Two-electron density-matrix bounds for triplet H₂BP, (8e, 8o)

The model geometry, chosen for the triplet, is planar C2v, with these bond lengths in Å: B–P 1.89; each B–H 1.21. Angle: H1–B–H2 119°. H is the Coulomb Hamiltonian of 8 electrons in the 8 natural orbitals of a ³A₂ CASSCF/cc-pVDZ solution, with 7 inner orbitals (5 a₁, 1 b₁, 1 b₂) kept full. This finite model is defined by its integrals in double precision, and its lower bounds say nothing about the continuum.

Orbitals (C2v labels; main atomic weights; outer means beyond the valence shells):
1 (a₁): σ(B–H); H 1s 37%, B 2s 28%, P 3s 16%
2 (a₁): nonbonding; P 3s 38%, P 3p 33%
3 (b₂): σ(B–H); B 2p 51%, H 1s 47%
4 (b₁): π(B–P); P 3p 85%, B 2p 14%
5 (b₂): P 3p
6 (a₁): σ*(B–H); H 1s 48%, B 2s 38%
7 (b₂): σ*(B–H); H 1s 49%, B 2p 46%
8 (b₁): partly outer P d

The determinant Φ with occupations |22211000⟩ and unpaired spins up lies at −366.5313 hartree. E is H's lowest triplet eigenvalue, in millihartree (mEh) from there, and −E will be called the correlation energy. How closely does each positivity condition bound E, and what does it forbid?

Energy bounds are rounded outwards (lower ones down, upper ones up). The gaps and percentages that follow come from the printed numbers, and are rounded down where marked ≥.

⟨H⟩ is linear in the one- and two-electron density matrices (the moments), so its minimum under conditions that every state obeys is a lower bound, here certified in interval arithmetic. The minimizing moments are called the optimum. With annihilators a, occupations n = a†a and their total N, ⟨B†B⟩ ≥ 0 for any linear combination B of monomials aa (D), a†a† (Q) or a†a (G). For aaa (T1) or a†aa (T2), the three-electron terms cancel in ⟨B†B + BB†⟩ ≥ 0. With S_z = S = 1, the sum rules are ⟨X(N↑ − 5)⟩ = ⟨X(N↓ − 3)⟩ = ⟨XS₊⟩ = 0 for X = 1 or a†a. They fix 10 ↑↑, 15 ↑↓ and 3 ↓↓ electron pairs, and 3, 15 and 10 hole pairs. The 840 distinct moments fill blocks of these sizes.
operators | A₁ | A₂ | B₁ | B₂
D, Q, ΔS_z = 0 | 22 | 12 | 12 | 18
D, Q, ΔS_z = ±1 | 7 | 6 | 6 | 9
G, ΔS_z = 0 | 44 | 24 | 24 | 36
G, ΔS_z = ±1 | 22 | 12 | 12 | 18
T1, ΔS_z = ±1/2 | 60 | 54 | 50 | 60
T1, ΔS_z = ±3/2 | 13 | 18 | 12 | 13
T2, ΔS_z = ±1/2 | 204 | 162 | 166 | 204
T2, ΔS_z = ±3/2 | 60 | 54 | 50 | 60

H couples Φ by V = 119 mEh to a function with occupations |12111110⟩ that lies Δ = 1999 above it, so those two alone reach about Δ/2 − √(V² + Δ²/4) = −7.1. Full CI (588 ³A₂ functions) gives a state Ψ with the leading weights |22211000⟩ 0.973, |12111110⟩ 0.0053, |22011020⟩ 0.0032, |20221001⟩ 0.0028, |20211002⟩ 0.0023, |22011200⟩ 0.0021 and occupations 1.985, 1.982, 1.980, 1.004, 1.000, 0.019, 0.017, 0.013. Ψ proves E ≤ −37.2264 and is numerically exact, so a lower bound's gap to that is its own slack. Among cheaper upper bounds, CISD (88 functions) gives −36.57, CISDT (287 functions) gives −36.61 and CISDTQ (499 functions) gives −37.2232, with excitations counted by orbital occupations.

In the ladder, Pauli caps each spin orbital at one electron. An eigenvalue is the least value of a condition's mean square over B with coefficients of norm 1, and the last column has those below −10⁻⁵ of the next two conditions, at each optimum.
conditions | E ≥ | gap | gap over −E | seconds | eigenvalues
D | −3449 | 3411.7736 | 9165% | 0.9 | Q −3.0, G −13
D+Pauli | −2383 | 2345.7736 | 6301% | 0.8 | Q −1.0, G −5.2
DQ | −87.3 | 50.0736 | 135% | 0.9 | G −0.28, T1 −0.10
DG | −40.88 | 3.6536 | 9.8% | 1.2 | Q −0.0092, T1 −0.012
DQG | −39.181 | 1.9546 | 5.3% | 1.5 | T1 −0.0022, T2 −0.0054
DQG+T1 | −37.670 | 0.4436 | 1.2% | 3.0 | T2 −0.00073
DQG+T2 | −37.2477 | 0.0213 | 0.057% | 16 | –
DQG+T1+T2 | −37.2471 | 0.0207 | 0.056% | 19 | –

D alone lets orbital 2 [nonbonding] hold 3.97 electrons, and Pauli closes 31% of the D gap.

The D+Pauli optimum violates Q, for example on orbitals 1 [σ(B–H)] and 2 [nonbonding]. For B = a†₁↑a†₂↑, B†B = (1−n₁↑)(1−n₂↑) = 1 − n₁↑ − n₂↑ + n₁↑n₂↑ has the rounded mean 0.000 in Ψ, but −0.922 in that optimum. In all, Q closes 98% of the D+Pauli gap. Imposing this inequality alone gains next to nothing. All of Q on these 2 orbitals gives E ≥ −1961, or 18% of the gain from Q.

The DQ optimum violates G, for example on orbitals 7 [σ*(B–H)] and 8 [partly outer P d]. For B = a†₈↑a₇↓, B†B = n₇↓(1−n₈↑) = n₇↓ − n₇↓n₈↑ has the mean 0.008 in Ψ, but −0.042 in that optimum. In all, G closes 96% of the DQ gap. Imposing this inequality alone gives E ≥ −87.0, or 0.6% of the gain from G. All of G on these 2 orbitals gives E ≥ −85.9, or 2.9% of that gain.

The DG optimum violates Q, for example on orbitals 3 [σ(B–H)] and 6, 7 [σ*(B–H)]. Take B₁ = a†₆↑a†₆↓, B₂ = a†₇↑a†₇↓ and B₃ = a†₃↑a†₃↓.
rounded mean of | Ψ | DG
B₁†B₁ = (1−n₆↑)(1−n₆↓) = 1 − n₆↑ − n₆↓ + n₆↑n₆↓ | 0.9865 | 0.9888
B₂†B₂ = (1−n₇↑)(1−n₇↓) = 1 − n₇↑ − n₇↓ + n₇↑n₇↓ | 0.9876 | 0.9873
B₃†B₃ = (1−n₃↑)(1−n₃↓) = 1 − n₃↑ − n₃↓ + n₃↑n₃↓ | 0.0057 | 0.0044
B₁†B₂ = a₆↓a₆↑a†₇↑a†₇↓ = a†₇↑a†₇↓a₆↓a₆↑ | 0.0043 | 0.0058
B₁†B₃ = a₆↓a₆↑a†₃↑a†₃↓ = a†₃↑a†₃↓a₆↓a₆↑ | −0.0459 | −0.0505
B₂†B₃ = a₇↓a₇↑a†₃↑a†₃↓ = a†₃↑a†₃↓a₇↓a₇↑ | −0.0571 | −0.0699
For B = B₁ + B₂ + 12B₃, the last column gives ⟨B†B⟩ = 0.9888 + 0.9873 + 144×0.0044 + 2×0.0058 − 24×0.0505 − 24×0.0699 = −0.2683, against 0.3315 in Ψ. In all, Q closes 47% of the DG gap. Imposing this 3×3 block alone gives E ≥ −40.77, or 6.5% of the gain from Q. All of Q on these 3 orbitals gives E ≥ −40.76, or 7.1% of that gain.

The DQG optimum violates T1, for example on orbitals 1 [σ(B–H)], 2 [nonbonding], 7 [σ*(B–H)] and 8 [partly outer P d]. Take B₁ = a₈↑a₇↑a₂↓ and B₂ = a₈↑a₇↑a₁↓ (braces are anticommutators).
rounded mean of | Ψ | DQG
{B₁†, B₁} = n₂↓n₇↑n₈↑ + (1−n₂↓)(1−n₇↑)(1−n₈↑) = 1 − n₂↓ − n₇↑ − n₈↑ + n₂↓n₇↑ + n₂↓n₈↑ + n₇↑n₈↑ | 0.0016 | 0.0014
{B₂†, B₂} = n₁↓n₇↑n₈↑ + (1−n₁↓)(1−n₇↑)(1−n₈↑) | 0.0039 | 0.0011
{B₁†, B₂} = [n₇↑n₈↑ − (1−n₇↑)(1−n₈↑)]a†₂↓a₁↓ = −(1 − n₇↑ − n₈↑)a†₂↓a₁↓ | −0.0023 | −0.0023
In the last column the cross term's size exceeds the Cauchy–Schwarz limit √(0.0014×0.0011) = 0.0012. For B = B₁ + B₂, ⟨B†B + BB†⟩ = 0.0014 + 0.0011 − 2×0.0023 = −0.0021, against 0.0009 in Ψ. In all, T1 closes 77% of the DQG gap. Imposing this 2×2 block alone gives E ≥ −39.175, or 0.4% of the gain from T1. All of T1 on these 4 orbitals gives E ≥ −39.171, or 0.7% of that gain.

The DQG optimum violates T2, for example on orbitals 1 [σ(B–H)], 2 [nonbonding] and 3 [σ(B–H)]. Take B₁ = a†₃↓a₃↑a₁↑ and B₂ = a†₁↓a₂↑a₁↑.
rounded mean of | Ψ | DQG
{B₁†, B₁} = n₁↑n₃↑(1−n₃↓) + (1−n₁↑)(1−n₃↑)n₃↓ = n₃↓ + n₁↑n₃↑ − n₁↑n₃↓ − n₃↑n₃↓ | 0.0017 | 0.0014
{B₂†, B₂} = n₁↑(1−n₁↓)n₂↑ + (1−n₁↑)n₁↓(1−n₂↑) | 0.0032 | 0.0007
{B₁†, B₂} = [n₁↑ + (1−n₁↑)]a†₁↓a†₃↑a₃↓a₂↑ = a†₁↓a†₃↑a₃↓a₂↑ | 0.0016 | 0.0018
In the last column the cross term's size exceeds the Cauchy–Schwarz limit √(0.0014×0.0007) = 0.0010. For B = B₁ − B₂, ⟨B†B + BB†⟩ = 0.0014 + 0.0007 − 2×0.0018 = −0.0015, against 0.0017 in Ψ. In all, T2 closes 99% of the DQG gap. Imposing this 2×2 block alone gives E ≥ −39.178, or 0.2% of the gain from T2. All of T2 on these 3 orbitals gives E ≥ −39.158, or 1.2% of that gain.

The DQG+T1 optimum violates T2, for example on orbitals 1 [σ(B–H)], 2 [nonbonding] and 6 [σ*(B–H)]. Take B₁ = a†₁↓a₆↑a₂↑, B₂ = a†₁↓a₆↑a₁↑, B₃ = a†₂↓a₆↑a₁↑ and B₄ = a†₂↓a₆↑a₂↑.
rounded mean of | Ψ | DQG+T1
{B₁†, B₁} = (1−n₁↓)n₂↑n₆↑ + n₁↓(1−n₂↑)(1−n₆↑) = n₁↓ − n₁↓n₂↑ − n₁↓n₆↑ + n₂↑n₆↑ | 0.00877 | 0.00747
{B₂†, B₂} = n₁↑(1−n₁↓)n₆↑ + (1−n₁↑)n₁↓(1−n₆↑) | 0.00449 | 0.00443
{B₃†, B₃} = n₁↑(1−n₂↓)n₆↑ + (1−n₁↑)n₂↓(1−n₆↑) | 0.00269 | 0.00304
{B₄†, B₄} = n₂↑(1−n₂↓)n₆↑ + (1−n₂↑)n₂↓(1−n₆↑) | 0.00322 | 0.00296
{B₁†, B₂} = [(1−n₁↓)n₆↑ − n₁↓(1−n₆↑)]a†₂↑a₁↑ = −(n₁↓ − n₆↑)a†₂↑a₁↑ | 0.00289 | 0.00223
{B₁†, B₃} = −[n₆↑ + (1−n₆↑)]a†₂↑a†₂↓a₁↓a₁↑ = −a†₂↑a†₂↓a₁↓a₁↑ | −0.00222 | −0.00199
{B₁†, B₄} = −[n₂↑n₆↑ − (1−n₂↑)(1−n₆↑)]a†₂↓a₁↓ = (1 − n₂↑ − n₆↑)a†₂↓a₁↓ | −0.00454 | −0.00406
{B₂†, B₃} = −[n₁↑n₆↑ − (1−n₁↑)(1−n₆↑)]a†₂↓a₁↓ = (1 − n₁↑ − n₆↑)a†₂↓a₁↓ | −0.00171 | −0.00147
{B₂†, B₄} = [n₆↑ + (1−n₆↑)]a†₁↑a†₂↓a₂↑a₁↓ = a†₁↑a†₂↓a₂↑a₁↓ | −0.00216 | −0.00203
{B₃†, B₄} = [(1−n₂↓)n₆↑ − n₂↓(1−n₆↑)]a†₁↑a₂↑ = −(n₂↓ − n₆↑)a†₁↑a₂↑ | 0.00020 | −0.00012
For B = 2B₁ + B₂ + 2B₃ + 3B₄, the last column gives ⟨B†B + BB†⟩ = 4×0.00747 + 0.00443 + 4×0.00304 + 9×0.00296 + 4×0.00223 − 8×0.00199 − 12×0.00406 − 4×0.00147 − 6×0.00203 − 12×0.00012 = −0.00211, against 0.00123 in Ψ. In all, T2 closes 95% of the DQG+T1 gap. Imposing this 4×4 block alone gives E ≥ −37.668, or 0.5% of the gain from T2. All of T2 on these 3 orbitals gives E ≥ −37.668, or 0.5% of that gain.

The optima's moments, here and above, are uncertified. In this selection, n with no arrow counts both spins, and S is an orbital's spin.
rounded mean of | Ψ | DQG+T1+T2 | DQG+T1 | DQG | DQ
n₁ | 1.985 | 1.985 | 1.985 | 1.983 | 1.888
n₂ | 1.982 | 1.982 | 1.981 | 1.979 | 1.842
n₃ | 1.980 | 1.980 | 1.980 | 1.980 | 1.892
n₄ | 1.004 | 1.004 | 1.004 | 1.004 | 1.072
n₅ | 1.000 | 1.000 | 1.001 | 1.001 | 1.004
n₆ | 0.019 | 0.019 | 0.019 | 0.019 | 0.105
n₇ | 0.017 | 0.017 | 0.017 | 0.018 | 0.092
n₈ | 0.013 | 0.013 | 0.013 | 0.014 | 0.106
a†₇↑a†₇↓a₃↓a₃↑ | −0.057 | −0.057 | −0.058 | −0.065 | −0.124
a†₈↑a†₈↓a₂↓a₂↑ | −0.048 | −0.048 | −0.047 | −0.049 | −0.090
a†₆↑a†₆↓a₃↓a₃↑ | −0.046 | −0.046 | −0.045 | −0.046 | −0.050
S₄·S₅ | 0.248 | 0.248 | 0.248 | 0.247 | 0.206
S₆·S₇ | −0.005 | −0.005 | −0.005 | −0.004 | −0.008

So −37.2471 ≤ E ≤ −37.2264. CISD provably holds at least 36.57/39.181 ≥ 93.3% of the correlation energy by DQG, and 36.57/37.2471 ≥ 98.1% by DQG+T1+T2.